Local energies for the transverse-field Ising model on an open ladder of three rungs

The bonds ⟨ij⟩ are 1–2, 1–3, 2–4, 3–4, 3–5, 4–6, 5–6. With Pauli matrices, H = Σ J ZᵢZⱼ − Σ h Xᵢ. Enclose the lowest eigenvalue E₀ for
  (a) J = 1; h = 3
  (b) J = 1; h = 2

Bounds are rounded outwards (lower ones down, upper ones up). Percentages come from the rounded numbers as printed.

(a) No off-diagonal element is positive, so by Perron–Frobenius some ground state is nonnegative and has every symmetry. Up to the site permutations (1 5)(2 6) and (1 2)(3 4)(5 6), and flipping all spins, the amplitudes (with their weights) are ψ₁ on ↑↑↑↑↑↑ (2), ψ₂ on ↓↑↑↑↑↑ (8), ψ₃ on ↑↑↓↑↑↑ (4), ψ₄ on ↓↓↑↑↑↑ (4), ψ₅ on ↓↑↓↑↑↑ (8), ψ₆ on ↓↑↑↓↑↑ (8), ψ₇ on ↓↑↑↑↓↑ (4), ψ₈ on ↓↑↑↑↑↓ (4), ψ₉ on ↑↑↓↓↑↑ (2), ψ₁₀ on ↓↓↓↑↑↑ (4), ψ₁₁ on ↓↓↑↑↓↑ (8), ψ₁₂ on ↓↑↓↑↓↑ (2), ψ₁₃ on ↓↑↓↑↑↓ (4), ψ₁₄ on ↓↑↑↓↓↑ (2). The weight w counts the configurations that share an amplitude. H is symmetric for the squared norm Σ wψ², and ⟨H⟩ = Σ wψ(Hψ)/Σ wψ². On the amplitudes, H acts as
  (Hψ)₁ = 7ψ₁ − 12ψ₂ − 6ψ₃
  (Hψ)₂ = −3ψ₁ + 3ψ₂ − 3ψ₄ − 3ψ₅ − 3ψ₆ − 3ψ₇ − 3ψ₈
  (Hψ)₃ = −3ψ₁ + ψ₃ − 6ψ₅ − 6ψ₆ − 3ψ₉
  (Hψ)₄ = −6ψ₂ + 3ψ₄ − 6ψ₁₀ − 6ψ₁₁
  (Hψ)₅ = −3ψ₂ − 3ψ₃ + ψ₅ − 3ψ₁₀ − 3ψ₁₁ − 3ψ₁₂ − 3ψ₁₃
  (Hψ)₆ = −3ψ₂ − 3ψ₃ − 3ψ₆ − 3ψ₁₀ − 3ψ₁₁ − 3ψ₁₃ − 3ψ₁₄
  (Hψ)₇ = −6ψ₂ − ψ₇ − 6ψ₁₁ − 3ψ₁₂ − 3ψ₁₄
  (Hψ)₈ = −6ψ₂ − ψ₈ − 6ψ₁₁ − 6ψ₁₃
  (Hψ)₉ = −6ψ₃ − ψ₉ − 12ψ₁₁
  (Hψ)₁₀ = −6ψ₄ − 6ψ₅ − 6ψ₆ + ψ₁₀
  (Hψ)₁₁ = −3ψ₄ − 3ψ₅ − 3ψ₆ − 3ψ₇ − 3ψ₈ − 3ψ₉ − ψ₁₁
  (Hψ)₁₂ = −12ψ₅ − 6ψ₇ + ψ₁₂
  (Hψ)₁₃ = −6ψ₅ − 6ψ₆ − 6ψ₈ − 3ψ₁₃
  (Hψ)₁₄ = −12ψ₆ − 6ψ₇ − 7ψ₁₄
The row sums are −11, −15, −17, −15, −17, −21, −19, −19, −19, −17, −19, −17, −21, −25, so E₀ ≥ −25 (Gershgorin).

For any positive ψ, the lowest level is a weighted average of the entry-by-entry ratios Hψ/ψ, as the overlap of ψ with that nonnegative ground state shows. So the least ratio is a lower bound (Barta), while ⟨H⟩ is an upper bound. ψ = (2, 3, 3, 3, 3, 4, 4, 4, 4, 3, 4, 3, 4, 6) gives Hψ = (−40, −51, −57, −51, −57, −81, −73, −70, −70, −57, −70, −57, −78, −114), with ratios −20, −17, −19, −17, −19, −20.25, −18.25, −17.5, −17.5, −19, −17.5, −19, −19.5, −19. The least gives E₀ ≥ −81/4 = −20.25, and ⟨H⟩ = (−160 − 1224 − 684 − 612 − 1368 − 2592 − 1168 − 1120 − 560 − 684 − 2240 − 342 − 1248 − 1368)/(8 + 72 + 36 + 36 + 72 + 128 + 64 + 64 + 32 + 36 + 128 + 18 + 64 + 72) = −1537/83 ≤ −18.5180.

ψ = (6, 7, 8, 7, 8, 11, 10, 9, 9, 8, 9, 8, 11, 16) gives Hψ = (−90, −132, −151, −123, −145, −210, −178, −171, −165, −148, −171, −148, −201, −304), with ratios of about −15, −18.86, −18.875, −17.57, −18.125, −19.09, −17.8, −19, −18.33, −18.5, −19, −18.5, −18.27, −19. The least gives E₀ ≥ −210/11 ≥ −19.0910, and ⟨H⟩ = (−1080 − 7392 − 4832 − 3444 − 9280 − 18480 − 7120 − 6156 − 2970 − 4736 − 12312 − 2368 − 8844 − 9728)/(72 + 392 + 256 + 196 + 512 + 968 + 400 + 324 + 162 + 256 + 648 + 128 + 484 + 512) ≤ −18.5954.

Hence −19.0910 ≤ E₀ ≤ −18.5954, a gap of 4.3% of the trial energy's depth below the best unsymmetrized configuration (at −7). Numerically (uncertified) E₀ ≈ −18.6155, so the lower bound has 96% of the slack.

(b) Now
  (Hψ)₁ = 7ψ₁ − 8ψ₂ − 4ψ₃
  (Hψ)₂ = −2ψ₁ + 3ψ₂ − 2ψ₄ − 2ψ₅ − 2ψ₆ − 2ψ₇ − 2ψ₈
  (Hψ)₃ = −2ψ₁ + ψ₃ − 4ψ₅ − 4ψ₆ − 2ψ₉
  (Hψ)₄ = −4ψ₂ + 3ψ₄ − 4ψ₁₀ − 4ψ₁₁
  (Hψ)₅ = −2ψ₂ − 2ψ₃ + ψ₅ − 2ψ₁₀ − 2ψ₁₁ − 2ψ₁₂ − 2ψ₁₃
  (Hψ)₆ = −2ψ₂ − 2ψ₃ − 3ψ₆ − 2ψ₁₀ − 2ψ₁₁ − 2ψ₁₃ − 2ψ₁₄
  (Hψ)₇ = −4ψ₂ − ψ₇ − 4ψ₁₁ − 2ψ₁₂ − 2ψ₁₄
  (Hψ)₈ = −4ψ₂ − ψ₈ − 4ψ₁₁ − 4ψ₁₃
  (Hψ)₉ = −4ψ₃ − ψ₉ − 8ψ₁₁
  (Hψ)₁₀ = −4ψ₄ − 4ψ₅ − 4ψ₆ + ψ₁₀
  (Hψ)₁₁ = −2ψ₄ − 2ψ₅ − 2ψ₆ − 2ψ₇ − 2ψ₈ − 2ψ₉ − ψ₁₁
  (Hψ)₁₂ = −8ψ₅ − 4ψ₇ + ψ₁₂
  (Hψ)₁₃ = −4ψ₅ − 4ψ₆ − 4ψ₈ − 3ψ₁₃
  (Hψ)₁₄ = −8ψ₆ − 4ψ₇ − 7ψ₁₄
The row sums are −5, −9, −11, −9, −11, −15, −13, −13, −13, −11, −13, −11, −15, −19, so E₀ ≥ −19.

ψ = (2, 2, 2, 2, 2, 3, 3, 3, 3, 2, 3, 2, 3, 5) gives Hψ = (−10, −24, −28, −22, −26, −43, −37, −35, −35, −26, −35, −26, −41, −71), with ratios of about −5, −12, −14, −11, −13, −14.33, −12.33, −11.67, −11.67, −13, −11.67, −13, −13.67, −14.2. The least gives E₀ ≥ −43/3 ≥ −14.3334, and ⟨H⟩ = (−40 − 384 − 224 − 176 − 416 − 1032 − 444 − 420 − 210 − 208 − 840 − 104 − 492 − 710)/(8 + 32 + 16 + 16 + 32 + 72 + 36 + 36 + 18 + 16 + 72 + 8 + 36 + 50) = −1425/112 ≤ −12.7232.

ψ = (4, 5, 6, 5, 6, 10, 8, 7, 7, 6, 7, 6, 9, 18) gives Hψ = (−36, −65, −80, −57, −72, −132, −104, −91, −87, −78, −93, −74, −119, −238), with ratios of about −9, −13, −13.33, −11.4, −12, −13.2, −13, −13, −12.43, −13, −13.29, −12.33, −13.22, −13.22. The least gives E₀ ≥ −40/3 ≥ −13.3334, and ⟨H⟩ = (−288 − 2600 − 1920 − 1140 − 3456 − 10560 − 3328 − 2548 − 1218 − 1872 − 5208 − 888 − 4284 − 8568)/(32 + 200 + 144 + 100 + 288 + 800 + 256 + 196 + 98 + 144 + 392 + 72 + 324 + 648) ≤ −12.9610.

Hence −13.3334 ≤ E₀ ≤ −12.9610, a gap of 6.2% of the trial energy's depth below the best unsymmetrized configuration (at −7). Numerically E₀ ≈ −12.9879, so the lower bound has 93% of the slack.